Two-dimensional H₂⁺ at a bond length of 8, odd in x and z: a short moment bootstrap, with its complete proof

An electron moves in the xz plane around two fixed nuclei on the z axis: A, of charge 1, at z = −4, and B, of charge 1, at z = 4. Its distances are a from A and b from B. E is the lowest level that is odd in x and z. In atomic units, without the constant Coulomb energy between A and B,
  H = −∇²/2 + V, with V = −1/a − 1/b.
A large variational calculation gives E ≈ −0.334019 (computed), and the continuum for this symmetry starts at 0. The task is to bound E from below without a basis set, by a proof that can be checked by hand.

The configurations are |a − b| ≤ 8 ≤ a + b. Let c = (a² + b² − 64)/(2ab), the cosine of the angle between the directions to A and B. Also z = (a² − b²)/16. The lowest state is unique and has no nodes beyond those that its symmetry forces, so it is χ times a function of a and b that is symmetric in a and b, where χ = xz. As ∇²χ = 0, ∇²(χf) = χΔf, where Δf = ∇²f + 2∇χ·∇f/χ. Then
  |∇a|² = 1, |∇b|² = 1, ∇a·∇b = c, Δa = 8/(az) + 5/a, Δb = 5/b − 8/(bz).

Let ψ be the lowest state, ⟨X⟩ the mean of X with weight |ψ|², and g = ∇ ln(ψ/χ). For any function f, ⟨f(H − E)⟩ = 0, which after integrating by parts reads
  ⟨f|g|²/2 + f(V − E) − Δf/4⟩ = 0.
For any vector field Y, integrating by parts gives
  ⟨Y·g + div Y/2⟩ = 0,
where div includes the weight |χ|², so that div(h∇v) = ∇h·∇v + hΔv. Here Y and ∇f must stay bounded near the charges, have no jumps, and grow at most like a power, so that no boundary term is left. The bootstrap keeps a few of these identities, forgets that they come from a wave function, and allows any probability distribution of the configuration and of g that satisfies them. The bound is the lowest energy of any allowed distribution. An identity that this distribution already satisfies can't improve it alone. One that it violates may not either, if other distributions tie with it. To prove a bound, add the identities with multipliers, so that f and Y become sums. Completing the square in g gives
  ⟨f(V − E) − Δf/4 + div Y/2 − |Y|²/(2f)⟩ ≤ 0, provided that f ≥ 0.
So if the function in these brackets is nowhere negative with E₀ in place of E, then (E − E₀)⟨f⟩ ≥ 0, and E ≥ E₀. “Proved” means that this was verified rigorously for all configurations by Bernstein subdivision. Proved bounds are rounded outwards. Limits are for ε → 0⁺, and a vanishing probability can still add to a mean that is large there. The distributions are rounded, so they meet even the kept identities only to within about 3% of their terms.

Each round scans a list of 10 simple identities for single additions, taking each f with its matching Y. It also looks for groups, by adding all the identities up to some degree and, if they gain, dropping the least useful in turn. It sets aside additions that gain too little, are numerically doubtful, or would bring more than 6 new identities or 9 in all. Of the rest it keeps the one with the largest estimate of ln(old gap/new gap)/(n + 1), even if another has a better bound. Here n is the number of identities added, and the gap is to the computed E. Any other additions shown are picked afterwards, and only if their bounds are worse and don't nearly tie. The tests on the distributions also come afterwards, and play no part in the choice.

Start with (1) and (2):
  (1) f = 1: ⟨|g|²⟩/2 − ⟨1/a⟩ − ⟨1/b⟩ − E = 0.
  (2) Y = ∇a + ∇b: ⟨∇a·g⟩ + ⟨∇b·g⟩ + 4⟨1/(az)⟩ − 4⟨1/(bz)⟩ + 5⟨1/a⟩/2 + 5⟨1/b⟩/2 = 0.
With f = 1 and Y = 0.67∇a + 0.67∇b, E ≥ −0.9 is proved.
The allowed distribution with the lowest energy is about this one (computed), which no wave function has:
  probability 1 at a = 1/ε + 8, b = 1/ε (far away, on the axis, on the side of B), with g = −0.67∇a − 0.67∇b
  probability 1.8ε at a = 8 + ε, b = ε (at B), with g = −0.67∇a − 0.67∇b

Round 1. Some of the candidate identities, tested on this distribution with E = −0.9:
  (3) f = a + b: ⟨(a + b)|g|²⟩/2 − 2⟨1/(az)⟩ + 2⟨1/(bz)⟩ − 5⟨1/a⟩/4 − 5⟨1/b⟩/4 − 2 − ⟨a/b⟩ − ⟨b/a⟩ − E⟨a + b⟩ = 0.
    Here the left side tends to +∞.
  (4) Y = a∇b + b∇a: ⟨b∇a·g⟩ + ⟨a∇b·g⟩ − 4⟨a/(bz)⟩ + 4⟨b/(az)⟩ + 5⟨a/b⟩/2 + 5⟨b/a⟩/2 + ⟨c⟩ = 0.
    Here the left side tends to −∞.
  (5) f = ab: ⟨ab|g|²⟩/2 + 2⟨a/(bz)⟩ − 2⟨b/(az)⟩ − 5⟨a/b⟩/4 − 5⟨b/a⟩/4 − ⟨a⟩ − ⟨b⟩ − ⟨c⟩/2 − E⟨ab⟩ = 0.
    Here the left side tends to +∞.
  (6) Y = ab∇a + ab∇b: ⟨ab∇a·g⟩ + ⟨ab∇b·g⟩ − 4⟨a/z⟩ + 4⟨b/z⟩ + ⟨a(6 + c)⟩/2 + ⟨b(6 + c)⟩/2 = 0.
    Here the left side tends to −∞.
Adding identities to those kept so far would give (computed):
  (3) and (4): E ≥ −0.35
  (5) and (6): E ≥ −0.64
Keep (3) and (4). Leaving one of them out would give, for example (computed):
  (3) alone: E ≥ −0.63
With none left out, the optimum is near f = 1 + 0.597a + 0.597b and Y = (1.57 + 0.379b)∇a + (1.57 + 0.379a)∇b.
The search goes on, and adds identities in two more rounds. A short proof is then sought for each round in turn, from the last back, and this is the latest round that gives one. The best bound proved along the way, by Bernstein subdivision, is E ≥ −0.338, with f = 1 − 0.015a − 0.015b + 0.0088a² + 0.0088b² and Y = (0.5394 − 0.0307a + 0.012b + 0.0022a² + 0.005b²)∇a + (0.5394 + 0.012a − 0.0307b + 0.005a² + 0.0022b²)∇b.

No short proof is found for E₀ = −0.352 or −0.357, so settle for E₀ = −0.36. Try larger and larger scales for the multipliers, rounding them to whole numbers one at a time and optimizing the rest again. The shortest proof found has f = 6 + 3a + 3b and Y = (8 + 2b)∇a + (8 + 2a)∇b. Then
  Δf = 24/(az) − 24/(bz) + 15/a + 15/b
  div Y = 64/(az) − 64/(bz) − 16a/(bz) + 40/a + 16b/(az) + 40/b + 10a/b + 10b/a + 4c
  |Y|² = (8 + 2b)² + (8 + 2a)² + 2c(8 + 2a)(8 + 2b)
  U = f(V − E₀) − Δf/4 + div Y/2 = 26/(az) − 26/(bz) − 8a/(bz) + 10.25/a + 8b/(az) + 10.25/b − 3.84 + 2a/b + 2b/a + 1.08a + 1.08b + 2c
No term of f is negative, so it remains to show that 2fU ≥ |Y|². Multiply by D = 50ab(a + b), which is positive:
  2DU = −41600 − 19200a − 19200b + 1025a² + 2050ab + 1025b² + 300a³ − 84a²b − 84ab² + 300b³ + 108a³b + 216a²b² + 108ab³
  D|Y|² = −204800a − 204800b − 51200a² − 102400ab − 51200b² + 3200a³ − 3200a²b − 3200ab² + 3200b³ + 800a⁴ + 3200a³b + 4800a²b² + 3200ab³ + 800b⁴ + 400a⁴b + 400a³b² + 400a²b³ + 400ab⁴
  N = D(2fU − |Y|²) = −249600 − 35200a − 35200b − 250a² − 500ab − 250b² + 1675a³ + 11921a²b + 11921ab² + 1675b³ + 100a⁴ − 1904a³b − 4008a²b² − 1904ab³ + 100b⁴ − 76a⁴b + 572a³b² + 572a²b³ − 76ab⁴
Using the symmetry, put a = 4 + 4v + w/2 and b = 4 − 4v + w/2, with 0 ≤ v ≤ 1 and w ≥ 0. Then
  N = 259200 + 273440w − 1177600v² + 57262w² − 515840v²w + 8007w³ + 1638400v⁴ − 87552v²w² + 764w⁴ + 204800v⁴w − 5184v²w³ + 31w⁵
Rounding each coefficient down gives N ≥ Q, where
  Q = 250000 + 270000w − 1200000v² + 57000w² − 520000v²w + 8000w³ + 1600000v⁴ − 88000v²w² + 760w⁴ + 200000v⁴w − 5200v²w³ + 31w⁵
    = 7500(5 + w − 11v²)² + 662(w² − 14v²)² + 2500w(w − 4v²)² + 62500(1 − 3v²)² + 8w(1 − v²)(4375 + 6183w + 650w²) + 160000w(1 − v²)² + 36w² + 300w³ + 248v⁴ + 98w⁴ + 31w⁵
In the final forms, every term is a product of squares and of factors that are nonnegative in the allowed ranges, so N ≥ 0 everywhere, and E ≥ −0.36.